Onsager's bound for 57 ions in an anisotropic harmonic trap

57 classical point ions move in three dimensions, each of charge q = 1. A pair at distance r has the energy qq′/r, and the trap gives each particle (2x² + 2y² + 3z²)/2. Enclose the lowest energy E₀.

Bounds are rounded outwards (lower ones down, upper ones up), and the balanced spring constants down. Gaps come from the printed bounds.

Onsager's idea is to smear each charge over a ball of radius a. By Newton's theorem that can only lower the repulsions, and it adds the self-energy 3q²/(5a). The result is a charged fluid, whose energy is convex in its density, so it can't lie below the fluid's equilibrium.

The fluid. A uniform ellipsoid with charge Q = 57 cancels the trap if its semi-axes have the product 3Q/7 = 171/7 and its depolarizing factors are 2/7, 2/7 and 3/7. The semi-axes X, Y, Z = 3.25448, 3.25448, 2.30641 balance spring constants of 1.99999, 1.99999, 2.99998, just below the true ones, which keeps the bound valid. Its energy is 0.9Q² R_F(X², Y², Z²) = 2924.1 × 0.3410814 ≈ 997.356, with Carlson's elliptic integral.

Smearing also raises a particle's trap energy by (7/10)qa². The two costs are least at a³ = (3/7)q, when the ball has the fluid's density, and then total 0.9q²/a. So a = 0.7539, and with the unrounded a each particle costs 1.19372. Subtracting 68.042 gives E₀ ≥ 929.31.

The best of 300 numerical descents gives 929.31 ≤ E₀ ≤ 930.46. Smearing adds 6.480 to each of its second moments Σqx², which the table compares with the fluid's.
axis | fluid's edge | farthest particle | fluid's moment | crystal's | smeared crystal's
x | 3.25 | 2.72 | 120.7 | 114.4 | 120.9
y | 3.25 | 2.74 | 120.7 | 114.5 | 121.0
z | 2.31 | 1.82 | 60.64 | 54.16 | 60.64

Overlapping balls account for 15.4% of the gap (uncertified, from unrounded values): 203 pairs within 1.51, the closest at 1.17. The rest is the smeared crystal's energy above the fluid's. Relative to the correlation energy, 66.90, by which the crystal undercuts the 997.356 of the fluid, the gap is 1.7%. Other shapes, each at its best size, do no better:
smearing | lower bound | gap
hollow spheres | 925.91 | 6.8%
Gaussian clouds | 927.00 | 5.2%

By the virial theorem the trap holds a third of E₀, so in any ground state its energy is between 309.77 and 310.16.